SU(2) electrons at fillings 1/2, 4/5 and 4/3 of the lowest Landau level, in an inversion layer

Electrons with two degenerate flavours on the infinite plane are confined to the lowest Landau level, with ν particles per flux quantum. Lengths are in magnetic lengths ℓ, and energies in e²/ℓ. The Coulomb law is averaged over a frozen Fang–Howard profile of density ∝ z² exp(−z/0.8). The pair potential v(r) has the transform v̂(k) = (2π/k)(8 + 7.2k + 1.92k²)/(8(1 + 0.8k)³). We bound ε, the least interaction energy per particle less the uniform mean field, over all flavour states, in this projected model.

Bounds are rounded outwards: lower ones and their terms down, and upper ones (the trial states' energies) up. Gaps and percentages come from the printed numbers.

The guiding centres Rⱼ have a structure factor s = ⟨|Σⱼ exp(ik·Rⱼ)|²⟩/N ≥ 0, averaged over angles and without the mean density's peak. Write x = k² and [f] = ∫s f exp(−x/2) dx. A particle has on average aₘ = 2ν − 2(−1)ᵐ + [Lₘ] ≥ 0 partners of relative angular momentum m, with Laguerre's Lₘ(x). Swapping a pair's flavours gives −(−1)ᵐ, so the SU(2) generators' structure factor, also nonnegative, has moments [Lₘ]′ = 3 − (3/2)aₘ for even m and −3 + (1/2)aₘ for odd m. Pairs of holes can't be negative in number either, so aₘ ≥ 12 − 12/ν for odd m and 4 − 4/ν for even m. With U = v̂/(4π), ε = ε₀ + [U]/2, where ε₀ = −½∫U exp(−x/2) dx = −0.31847, rounded down. Since s ≥ 0, any W ≤ U has [W] ≤ [U], and any Y ≥ 0 has [Y] ≥ 0. A certificate is a W whose moment the constraints bound from below. Interval arithmetic proves each inequality for all x > 0.

ν = 1/2.
W = 0.091L₀ + 0.013L₁ = 0.104 − 0.013x ≤ U

x | 0.5 | 1 | 2 | 4 | 7 | 10 | 15
U | 0.3236 | 0.1835 | 0.1005 | 0.0535 | 0.0316 | 0.0225 | 0.0152
W | 0.0975 | 0.0910 | 0.0780 | 0.0520 | 0.0130 | −0.0260 | −0.0910

So [W] = 0.156 − 0.208ν + 0.091a₀ + 0.013a₁, and ε ≥ −0.31847 + 0.02600 = −0.29247.

ν = 4/5.
W = 0.04175L₀ − 0.000065L₁ − 0.00093L₂ + 0.000005L₃ = 0.04076 + 0.00191x − 0.000915x²/2 − 0.000005x³/6 ≤ U
Y = 0.0005L₀ − 0.00013L₁ + 0.00062L₂ − 0.00001L₃ = 0.00098 − 0.00108x + 0.00059x²/2 + 0.00001x³/6 ≥ 0

x | 0.5 | 1 | 1.8 | 4 | 6.9 | 10 | 15
U | 0.3236 | 0.1835 | 0.1104 | 0.0535 | 0.0320 | 0.0225 | 0.0152
W | 0.0416 | 0.0422 | 0.0427 | 0.0410 | 0.0319 | 0.0133 | −0.0363
Y | 0.0005 | 0.0002 | 2×10⁻⁶ | 0.0015 | 0.0081 | 0.0213 | 0.0568

So [W] − [Y]′ = 0.07798 − 0.08152ν + 0.0425a₀ + 0.00001a₃, and ε ≥ −0.31847 + 0.00638 = −0.31209.

ν = 4/3.
W = 0.0654L₀ + 0.0058L₁ = 0.0712 − 0.0058x ≤ U

x | 0.5 | 1 | 2 | 4 | 6 | 10 | 15
U | 0.3236 | 0.1835 | 0.1005 | 0.0535 | 0.0366 | 0.0225 | 0.0152
W | 0.0683 | 0.0654 | 0.0596 | 0.0480 | 0.0364 | 0.0132 | −0.0158

So [W] ≥ 0.01213 + 0.0654(a₀ − 1) + 0.0058(a₁ − 3), and ε ≥ −0.31847 + 0.00606 = −0.31241.

Upper bounds come from Hartree–Fock states with full flavours and one partly filled. Uniform occupation f of a flavour gives its particles fε₀.

State | ν = 1/2 | ν = 4/5 | ν = 4/3
uniform occupation | −0.1592 | −0.2547 | −0.2653
stripes | −0.2521 (period 4.3) | −0.2871 (period 5.3) | −0.2952 (period 4.5)
triangular Wigner crystal | −0.2592 | −0.2939 (of holes) | −0.2998
triangular crystal of 2-particle bubbles | −0.2558 | −0.2824 (of holes) | −0.2951

Optimized lower bounds follow, first from the pair constraints up to a given m, and last with one group of them left out.

Constraints | ν = 1/2 | ν = 4/5 | ν = 4/3 | Time
s ≥ 0 alone | −0.3185 | −0.3185 | −0.3185 | –
m ≤ 1 | −0.2918 | −0.3140 | −0.3124 | 0.04 s
m ≤ 3 | −0.2918 | −0.3121 | −0.3124 | 0.06 s
m ≤ 5 | −0.2918 | −0.3118 | −0.3121 | 0.06 s
m ≤ 7 | −0.2917 | −0.3116 | −0.3118 | 0.09 s
m ≤ 11 | −0.2915 | −0.3115 | −0.3117 | 0.1 s
m ≤ 15 | −0.2915 | −0.3115 | −0.3116 | 0.2 s
m ≤ 19 | −0.2915 | −0.3115 | −0.3116 | 0.2 s
m ≤ 19 without aₘ ≥ 0 | −0.3185 | −0.3185 | −0.3116 | –
m ≤ 19 without the flavour channel | −0.2915 | −0.3123 | −0.3123 | –
m ≤ 19 without hole pairs | – | – | −0.3185 | –

With gaps relative to the best trial energy:
At ν = 1/2, −0.2915 ≤ ε ≤ −0.2592 (12%); at maximal polarization, the pair constraints of the one partly filled flavour give ε ≥ −0.2899.
At ν = 4/5, −0.3115 ≤ ε ≤ −0.2939 (6.0%); at maximal polarization, the pair constraints of the one partly filled flavour give ε ≥ −0.2968.
At ν = 4/3, −0.3116 ≤ ε ≤ −0.2998 (3.9%); at maximal polarization, the pair constraints of the one partly filled flavour give ε ≥ −0.3054.

The first amplitudes at the relaxations' optima are uncertified, and 0 means under 0.0005.

m | 0 | 1 | 2 | 3 | 4 | 5 | 6 | 7
pseudopotential Vₘ | 0.517 | 0.354 | 0.287 | 0.248 | 0.222 | 0.203 | 0.188 | 0.176
ν = 1/2: aₘ with pair constraints | 0 | 0 | 0.20 | 4.68 | 1.08 | 0 | 0 | 0
in the best trial state | 0 | 1.18 | 0 | 2.57 | 0 | 1.99 | 0 | 1.50
ν = 4/5: aₘ with pair constraints | 0 | 1.45 | 3.24 | 2.08 | 0 | 0.22 | 0 | 6.85
in the best trial state | 0 | 3.00 | 0 | 3.04 | 0 | 3.18 | 0 | 3.35
ν = 4/3: aₘ with pair constraints | 1.00 | 3.20 | 2.51 | 4.40 | 1.00 | 3.00 | 1.00 | 4.63